Second-order bounds on the dipole moment μ_y of FCBr

FCBr lies in the yz plane, with z pointing from C to Br and F on the +y side. It has F–C = 1.28 Å, C–Br = 1.95 Å and ∠FCBr = 107°. Ĥ is the Coulomb Hamiltonian of 14 electrons (36 more are frozen) in 10 orbitals: 15a′² 16a′² 5a″² 17a′² 18a′² 6a″² 19a′² of Hartree–Fock (RHF) in cc-pVDZ, and the 3 virtual combinations closest to the STO-3G space. Its rounded integrals define a finite-basis problem, not the continuum one. Energies are in Eh, with totals counted from E(RHF) = −2709.590 Eh. The Fock levels are 15a′ −0.924 (62% on F), 16a′ −0.786 (85% on F), 5a″ −0.763 (89% on F), 17a′ −0.655 (51% on C), 18a′ −0.451 (77% on Br), 6a″ −0.448 (94% on Br), 19a′ −0.408 (54% on Br), 7a″ 0.116 (85% on C), 20a′ 0.242 (58% on C) and 21a′ 0.540 (68% on C). Percentages are uncertified weights of orbitals on atoms and, below, of vectors in excitations i → a of the RHF determinant (only the largest are listed).

ψ is the lowest of 2528 ¹A′ states (in Cs), and A is the dipole moment μ_y, Σqy over all charges q, about the centre of nuclear charge (in D). Operators are projected on these states. Enclose ⟨A⟩ in ψ with a width quadratic in the error of the trial states φ: configuration interaction truncated by excitation rank. A sharp floor under the second level may be used. Bounds are rounded outwards. Widths are taken from the printed bounds; other table entries, intermediate steps and diagnostics use unrounded values.

As exceptions, shares of the width and ratios quoted in the text come from the printed numbers. The bound s on the sine of φ's angle to ψ is rounded up.

The one-electron matrix of A has the rounded eigenvalues −5.11, −4.75, −4.58, −1.15, 0.6, 1.04, 1.05, 1.06, 1.87, 3.4, and the frozen electrons add 14.81. Filling the unrounded ones from either end with 7 pairs gives A₋ = −11.1 ≤ A ≤ A₊ = 30.6. The second ¹A′ level (72% 6a″ → 7a″), rounded down, is β = 0.173. A verified Cholesky factorization of Ĥ − β plus a rank-one term proves that only ψ lies below it (this step needs the whole matrix, and is not timed below). Let E and a be the means in φ, r = (Ĥ − E)φ, σ = ‖r‖ and f = (A − a)φ. By Temple and Eckart, the sine of φ's angle to ψ is at most s = σ/√(σ² + (β − E)²).

For x ⊥ φ, subtracting [Ĥ, |x⟩⟨φ| − |φ⟩⟨x|] from A leaves ⟨A⟩ unchanged since ψ is an eigenstate (the hypervirial theorem). In φ, the mean becomes a′ = a − 2⟨r, x⟩ and the spread ρ = ‖f − Kx‖, where K is Ĥ − E projected off φ. Splitting ψ along and across φ then puts ⟨A⟩ between a′ ∓ 2sρ + s²(A∓ − a′ ∓ 2σ‖x‖), and solving Kx ≈ f removes the term linear in s.

CISDTQ has E = −0.0712 and σ = 0.02058, so s = 0.02058/√(0.02058² + 0.2442²) ≈ 0.0840. It has a = 0.649, ‖f‖ = 3.710 and ⟨r, f⟩ = 0.000979. On f, K has mean 0.87266 and root mean square 0.90277, so the best multiple is x = (0.87266/0.90277²) f = 1.07 f, with ρ = 3.710×√(1 − (0.87266/0.90277)²) ≈ 0.950. With x minimizing ρ among m vectors f, Kf, …:
m | ms | ρ | ‖x‖ | a′ | 2sρ | lower | upper
0 | – | 3.71 | 0 | 0.649 | 0.623 | −0.1 | 1.5
1 | 35 | 0.950 | 3.97 | 0.647 | 0.160 | 0.40 | 1.02
2 | 64 | 0.777 | 4.15 | 0.649 | 0.131 | 0.43 | 1.00
4 | 98 | 0.350 | 4.64 | 0.649 | 0.0588 | 0.50 | 0.92
8 | 150 | 0.0879 | 4.89 | 0.648 | 0.0148 | 0.54 | 0.88
16 | 240 | 0.00721 | 4.93 | 0.648 | 0.00121 | 0.56 | 0.87
32 | 430 | 1.52×10⁻⁵ | 4.93 | 0.648 | 2.56×10⁻⁶ | 0.56 | 0.87

At m = 8 the bounds are 0.648 − 0.0148 − 0.00705×(11.75 + 0.20) and 0.648 + 0.0148 + 0.00705×(29.95 + 0.20). The two terms in ρ are then 8.7% of the width, against 78% at m = 0. The last x is 35% 5a″ → 7a″, 24% 17a′ → 21a′ and 6.3% 19a′ → 21a′, and its largest contributions to a′ − a are 0.00010 (15a′ 16a′ 5a″² 17a′ → 7a″² 20a′ 21a′²), −8.8×10⁻⁵ (15a′ 5a″ 17a′ 19a′² → 7a″ 20a′² 21a′²) and −7.1×10⁻⁵ (5a″² 17a′ 19a′² → 7a″² 20a′² 21a′).

Diagonalization gives 0.648, from which these errors are counted. Each row uses the first m within 15% of its best width (before clipping to A's range), and the last column divides its width by 0.155, the distance from RHF's 0.493 to the uncertified true 0.648 (A₋ or A₊ marks a bound no better than that):
φ | dimension | σ | s | error of a | of the last a′ | width at m = 0 | m used | lower | upper | relative width
RHF | 1 | 0.314 | 0.876 | −0.16 | 0.062 | 42 | 1 | A₋ | 29 | 260
CISD | 136 | 0.118 | 0.443 | 0.028 | −0.0062 | 15 | 4 | −2.4 | 7.3 | 63
CISDT | 604 | 0.0660 | 0.263 | −0.0037 | −0.00027 | 6.9 | 4 | −0.5 | 3.0 | 23
CISDTQ | 1528 | 0.0206 | 0.0840 | 0.00045 | −0.00015 | 1.6 | 8 | 0.54 | 0.88 | 2.2
CISDTQ5 | 2268 | 0.00425 | 0.0174 | −6.6×10⁻⁶ | −2.6×10⁻⁶ | 0.28 | 16 | 0.644 | 0.658 | 0.090

From CISD to CISDTQ5, s falls 25-fold, the plain width 54-fold and the corrected one 690-fold. The RHF value, 0.4928, is first excluded by CISDTQ, and CISDTQ5 proves that correlation in this space raises ⟨A⟩ by 0.151 to 0.166 D. ⟨A⟩ is positive, as CISDTQ is the first to prove. Of the uncertified shift, 0.155, changes of occupation (chiefly 17a′ −0.028, 19a′ −0.040, 7a″ +0.064, 20a′ +0.047 and 21a′ +0.023) supply 0.093. The other 0.062 is off-diagonal, A_pq times the density matrix, with its largest terms from 5a″–7a″ (2×1.44×0.0651 ≈ 0.19), 17a′–21a′ (2×1.87×(−0.0214) ≈ −0.080) and 19a′–21a′ (2×0.642×(−0.0299) ≈ −0.038).

Changing ∠FCBr from 107°, with new orbitals, CISDTQ5 gives:
∠FCBr | RHF | range | s | m | ρ | a′ | lower | upper
90° | 0.4 | [−11.4, 31.8] | 0.019 | 16 | 0.0067 | 0.595 | 0.590 | 0.606
120° | 0.65 | [−10.6, 27.8] | 0.019 | 16 | 0.0060 | 0.748 | 0.743 | 0.758
140° | 0.94 | [−9.6, 20.6] | 0.025 | 16 | 0.010 | 0.900 | 0.893 | 0.914
160° | 1.19 | [−8.2, 11.6] | 0.055 | 16 | 0.037 | 0.930 | 0.898 | 0.966

So ⟨A⟩ rises at each step up to 140°.